Counting the bound states of the well e^(−r) + e^(−6r)

In the continuum in three dimensions, H = −∇² + V(r) (ħ = 1, mass ½), with V(r) = −100(e^(−r) + e^(−6r)). For E = 0, −9 and −25, limit the number N(ℓ) of levels below E with angular momentum ℓ, and the total Σ(2ℓ + 1)N(ℓ).

Limits and their constants are rounded outwards to the digits shown (lower ones down, upper ones up), before being turned into whole counts. The tables' limits and the percentages come from the printed numbers.

In t = ln r, N(ℓ) counts the levels of −d²/dt² − q below −λ², where λ = ℓ + ½ and q = r²(E − V). At E = 0, q = 100r²(1 + e^(−5r))e^(−r), which peaks at r ≈ 2.0. As q ≤ 54.14 ≤ 7.5², only ℓ ≤ 6 can count (Hardy). Each nodal interval needs its own share of ∫q₊^p dt, where q₊ = max(q, 0) (Bargmann for p = 1, otherwise Glaser–Martin–Grosse–Thirring):
∫q₊ dt = 925/9 ≈ 102.78, times 1/2, gives N ≤ 51.39/λ
∫q₊² dt = 1972230625/518616 ≈ 3802.9, times 3/16, gives N ≤ 713.1/λ³
∫q₊⁴ dt ≈ 7739400, times 945/8192, gives N ≤ 892800/λ⁷
∫√q₊ dt ≈ 20.818, times 2/π, gives N ≤ 13.26, as V is monotonic (Calogero–Cohn)
Solvable wells in t, with y ∝ r^b, give both limits. Morse's c + A(2y − y²) has ⌈(√A − √(λ² − c))/|b| − ½⌉ levels. Pöschl and Teller's c + Ay/(1 + y)² has ⌈(√(A + b²/4) − 2√(λ² − c))/b − ½⌉ levels. A negative count means none. Interval arithmetic proves:
(a) Aimed at ℓ = 4, y = (r/2.2)^(3/4) allows q ≥ −24.58 + 74(2y − y²), so N ≥ ⌈10.969 − 4√(λ² + 24.58)/3⌉.
(b) Aimed at ℓ = 0, y = r/2.5 allows q ≥ −2.59 + 46(2y − y²), so N ≥ ⌈6.282 − √(λ² + 2.59)⌉.
(c) Aimed at ℓ = 4, y = (r/1.9)² allows q ≤ 4.06 + 204y/(1 + y)², so N ≤ ⌈6.659 − √(λ² − 4.06)⌉ for λ² > 4.06.
(d) Aimed at ℓ = 0, y = (r/1.5)² allows q ≤ 0.21 + 284y/(1 + y)², so N ≤ ⌈7.941 − √(λ² − 0.21)⌉.
The table has the three integral limits that depend on λ, which are to be rounded down, and the lettered ones, which are to be rounded up. Then come the range that all the limits prove, Calogero and Cohn's included, and the true N from a validated node count.
ℓ | p=1 | p=2 | p=4 | (a) | (b) | (c) | (d) | proved | N
0 | 102.8 | 5710 | 115000000 | 4.32 | 4.59 | none | 7.75 | 5–8 | 6
1 | 34.3 | 212 | 52300 | 4.06 | 4.08 | none | 6.52 | 5–7 | 6
2 | 20.6 | 45.7 | 1470 | 3.56 | 3.30 | 5.18 | 5.49 | 4–6 | 5
3 | 14.7 | 16.7 | 139 | 2.87 | 2.42 | 3.80 | 4.48 | 3–4 | 4
4 | 11.5 | 7.83 | 23.9 | 2.04 | 1.50 | 2.64 | 3.47 | 3 | 3
5 | 9.35 | 4.29 | 5.87 | 1.09 | 0.55 | 1.55 | 2.47 | 2 | 2
6 | 7.91 | 2.60 | 1.83 | 0.06 | −0.42 | 0.48 | 1.46 | 1 | 1
The total, 139, is bracketed by 5 + 15 + 20 + 21 + 27 + 22 + 13 = 123 and 8 + 21 + 30 + 28 + 27 + 22 + 13 = 149. For ℓ ≤ 6, Bargmann alone allows 691, and all the integrals 328. Numerically, as λ rises from ½, N drops at λ ≈ 1.565, 2.686, 3.763, 4.817, 5.853 and 6.869. These have Σλ ≈ 25.553 and Σλ³ ≈ 712.88, which are 50% and 99.97% of their Lieb–Thirring limits, 51.39 and 713.1.

At E = −9, q = r²(−9 + 100e^(−r) + 100e^(−6r)), which peaks at r ≈ 1.3 and vanishes at 2.41. As q ≤ 30.93 ≤ 6.5², only ℓ ≤ 5 can count. The integrals are about 46.014, 973.23, 645960 and 12.342, so N ≤ 23.01/λ, 182.5/λ³, 74520/λ⁷ and 7.86.
(a) Aimed at ℓ = 4, y = r/1.3 allows q ≥ −16.56 + 47(2y − y²), so N ≥ ⌈6.355 − √(λ² + 16.56)⌉.
(b) Aimed at ℓ = 0, y = (r/1.3)^(5/4) allows q ≥ −1.22 + 29(2y − y²), so N ≥ ⌈3.808 − 4√(λ² + 1.22)/5⌉.
(c) Aimed at ℓ = 4, y = (r/1.2)³ allows q ≤ 7.88 + 100y/(1 + y)², so N ≤ ⌈2.871 − 2√(λ² − 7.88)/3⌉ for λ² > 7.88.
(d) Aimed at ℓ = 0, y = r² allows q ≤ 0.05 + 144y/(1 + y)², so N ≤ ⌈5.521 − √(λ² − 0.05)⌉.
ℓ | p=1 | p=2 | p=4 | (a) | (b) | (c) | (d) | proved | N
0 | 46.1 | 1460 | 9540000 | 2.25 | 2.83 | none | 5.08 | 3–6 | 4
1 | 15.4 | 54.1 | 4370 | 2.01 | 2.31 | none | 4.04 | 3–5 | 3
2 | 9.21 | 11.7 | 123 | 1.57 | 1.62 | none | 3.04 | 2–4 | 2
3 | 6.58 | 4.26 | 11.6 | 0.98 | 0.87 | 1.48 | 2.03 | 1–2 | 2
4 | 5.12 | 2.01 | 1.995 | 0.28 | 0.10 | 0.53 | 1.03 | 1 | 1
5 | 4.19 | 1.10 | 0.49 | −0.49 | −0.68 | −0.28 | 0.03 | 0 | 0
The total, 46, is bracketed by 3 + 9 + 10 + 7 + 9 = 38 and 6 + 15 + 20 + 14 + 9 = 64.

At E = −25, q = 25r²(−1 + 4e^(−r) + 4e^(−6r)), which peaks at r ≈ 0.82 and vanishes at 1.39. As q ≤ 13.3 ≤ 4.5², only ℓ ≤ 3 can count. The integrals are about 19.091, 173.60, 21221 and 7.8066, so N ≤ 9.546/λ, 32.55/λ³, 2448/λ⁷ and 4.97.
(a) Aimed at ℓ = 2, y = (r/0.82)^(5/4) allows q ≥ −2.71 + 16(2y − y²), so N ≥ ⌈2.700 − 4√(λ² + 2.71)/5⌉.
(b) Aimed at ℓ = 0, y = (r/0.82)^(3/2) allows q ≥ −0.05 + 13(2y − y²), so N ≥ ⌈1.903 − 2√(λ² + 0.05)/3⌉.
(c) Aimed at ℓ = 2, y = (r/0.76)³ allows q ≤ 3.9 + 39.2y/(1 + y)², so N ≤ ⌈1.647 − 2√(λ² − 3.9)/3⌉ for λ² > 3.9.
(d) Aimed at ℓ = 0, y = r/0.76 allows q ≤ 14(2y − y²), so N ≤ ⌈3.242 − λ⌉.
ℓ | p=1 | p=2 | p=4 | (a) | (b) | (c) | (d) | proved | N
0 | 19.1 | 261 | 314000 | 1.32 | 1.53 | none | 2.75 | 2–3 | 2
1 | 6.37 | 9.65 | 144 | 0.91 | 0.89 | none | 1.75 | 1–2 | 2
2 | 3.82 | 2.09 | 4.02 | 0.30 | 0.22 | 0.63 | 0.75 | 1 | 1
3 | 2.73 | 0.76 | 0.39 | −0.40 | −0.44 | −0.27 | −0.25 | 0 | 0
The total, 13, is bracketed by 2 + 3 + 5 = 10 and 3 + 6 + 5 = 14.